Positive kernels for the spin-1 chain with XX couplings 1/r⁴, short-range Ising bonds and single-ion anisotropy

Each site n ∈ ℤ has a spin Sₙ of length 1 (ħ = 1), and

H = Σₙ Σᵣ J(r) (SˣₙSˣₙ₊ᵣ + SʸₙSʸₙ₊ᵣ) + Σₙ [−0.5 SᶻₙSᶻₙ₊₁ + 0.5 (Sᶻₙ)²],

with J(r) = 1/r⁴ for every r ≥ 1. Bound the ground-state energy per site, e, with no cut-off on the range.

Bounds are rounded outwards (lower ones down, upper ones up), and each term of a lower bound is rounded down. Gaps and percentages come from the printed numbers.

For a block of ℓ adjacent spins with total spin T, let Q(ℓ) = (Tˣ)² + (Tʸ)² ≥ 0. Summed over positions, it holds each pair at distance r < ℓ with weight 2(ℓ − r), and each [(Sˣₙ)² + (Sʸₙ)²] with weight ℓ. Since J = 1, 1/16, 1/81, 1/256, 1/625, 1/1296, … is convex, the numbers a(ℓ) = [J(ℓ − 1) − 2J(ℓ) + J(ℓ + 1)]/2 are positive: a(4) ≈ 0.00307, a(5) ≈ 0.000739, a(6) ≈ 0.000237, a(7) ≈ 0.0000914, …. Per site, the sum of a(ℓ)Q(ℓ) over ℓ ≥ 4 is ½G(0) [(Sˣₙ)² + (Sʸₙ)²] + Σᵣ G(r) [SˣₙSˣₙ₊ᵣ + SʸₙSʸₙ₊ᵣ], where G equals J for r ≥ 3 and continues inwards along a straight line, G(2) = 431/20736, G(1) = 101/3456 and G(0) = 781/20736. G is called a positive kernel because this operator is nonnegative.

Taking that operator out of H leaves J − G = 3355/3456 at r = 1 and 865/20736 at r = 2, the short-range terms, and the self-energy −(781/41472) [(Sˣₙ)² + (Sʸₙ)²]. This is the sum of the translates of

K = (3355/6912) (Sˣ₁Sˣ₂ + Sʸ₁Sʸ₂ + Sˣ₂Sˣ₃ + Sʸ₂Sʸ₃) + (865/20736) (Sˣ₁Sˣ₃ + Sʸ₁Sʸ₃) − (1/4) (Sᶻ₁Sᶻ₂ + Sᶻ₂Sᶻ₃) + (1/6) [(Sᶻ₁)² + (Sᶻ₂)² + (Sᶻ₃)²] − (781/124416) [(Sˣ₁)² + (Sʸ₁)² + (Sˣ₂)² + (Sʸ₂)² + (Sˣ₃)² + (Sʸ₃)²],

and so at least K's lowest level per site. The sectors of K begin at −0.86501 for total Sᶻ = 0 (7 states), −0.769 for ±1 (6), −0.490 for ±2 (3) and −781/41472 ≈ −0.019 for ±3 (1). So e ≥ −0.8651.

A matrix-product state of bond dimension 24, with blocks of over 49 spins bounded piecewise by Cauchy–Schwarz, gives e ≤ −0.775. It has ⟨Q(4)⟩ = 1.99, ⟨Q(5)⟩ = 3.22, ⟨Q(6)⟩ = 2.90, ⟨Q(7)⟩ = 4.06 and ⟨Q(12)⟩ = 5.56. Its Σ a(ℓ)⟨Q(ℓ)⟩ over 4 ≤ ℓ ≤ 49 is 0.0099, which is 11% of the gap from −0.775 down to −0.8651.

Using only blocks with ℓ ≥ 6 gives G(0), …, G(4) ≈ 0.00574, 0.00491, 0.00409, 0.00326, 0.00243, so J − G ≈ 0.9951, 0.0584, 0.0091, 0.0015. Sharing each remaining term unevenly among its copies on five spins gives

K = 0.18 (Sˣ₁Sˣ₂ + Sʸ₁Sʸ₂) + 0.32 (Sˣ₂Sˣ₃ + Sʸ₂Sʸ₃) + 0.3151 (Sˣ₃Sˣ₄ + Sʸ₃Sʸ₄) + 0.18 (Sˣ₄Sˣ₅ + Sʸ₄Sʸ₅) + 0.04 (Sˣ₁Sˣ₃ + Sʸ₁Sʸ₃) − 0.0216 (Sˣ₂Sˣ₄ + Sʸ₂Sʸ₄) + 0.04 (Sˣ₃Sˣ₅ + Sʸ₃Sʸ₅) + 0.00455 (Sˣ₁Sˣ₄ + Sʸ₁Sʸ₄) + 0.00455 (Sˣ₂Sˣ₅ + Sʸ₂Sʸ₅) + 0.0015 (Sˣ₁Sˣ₅ + Sʸ₁Sʸ₅) − 0.1 Sᶻ₁Sᶻ₂ − 0.15 Sᶻ₂Sᶻ₃ − 0.15 Sᶻ₃Sᶻ₄ − 0.1 Sᶻ₄Sᶻ₅ + 0.04 (Sᶻ₁)² + 0.14 (Sᶻ₂)² + 0.14 (Sᶻ₃)² + 0.14 (Sᶻ₄)² + 0.04 (Sᶻ₅)² + 0.04 [(Sˣ₁)² + (Sʸ₁)²] − 0.02 [(Sˣ₂)² + (Sʸ₂)²] − 0.0429 [(Sˣ₃)² + (Sʸ₃)²] − 0.04 [(Sˣ₄)² + (Sʸ₄)²] + 0.06 [(Sˣ₅)² + (Sʸ₅)²].

The lowest sectors of K begin at −0.8025 for total Sᶻ = 0, −0.788 for ±1, −0.738 for ±2 and −0.620 for ±3. So e ≥ −0.8025 − 0.0002 (rounding of the couplings) = −0.8027.

Below, couplings that fit in a cluster are bounded by minimizing over density matrices with equal left and right marginals. The longer ones are each set to their least value, about −1.414 J(r), or absorbed in a kernel that equals J at those distances. It is the straight line, or an optimized one that may hold any squares of weighted sums of 25 adjacent spins. A gap is the distance to −0.775 as a fraction of that bound's depth below the infinite-temperature energy of 1/3.

spins | ΣJ beyond the cluster | bond by bond | gap | straight line | gap | optimized | gap | its time
3 | 0.020 | −0.859 | 7.6% | −0.852 | 6.9% | −0.848 | 6.6% | 0.08 s
4 | 0.0075 | −0.829 | 4.9% | −0.819 | 4.0% | −0.818 | 3.9% | 0.1 s
5 | 0.0036 | −0.805 | 2.7% | −0.802 | 2.4% | −0.802 | 2.4% | 0.4 s

Altogether −0.802 ≤ e ≤ −0.775. The lower bound comes from the table's optimized entry for five spins, by a separate certificate that is not printed. On five spins the optimized kernel leaves a gap of 0.027, 1.1 times smaller than the 0.030 from bounding far bonds one by one. The kernels there, and the uncertified means of SˣₙSˣₙ₊ᵣ + SʸₙSʸₙ₊ᵣ, are:

r | J | straight-line G | optimized G | mean with the optimized G | in the trial state
0 | – | 0.0057 | 0.0030 | – | –
1 | 1.0 | 0.0049 | 0.0015 | −1.111 | −1.078
2 | 0.063 | 0.0041 | 0.0009 | 1.009 | 0.938
3 | 0.012 | 0.0033 | 0.0008 | −1.009 | −0.864
4 | 0.0039 | 0.0024 | 0.0009 | 1.111 | 0.813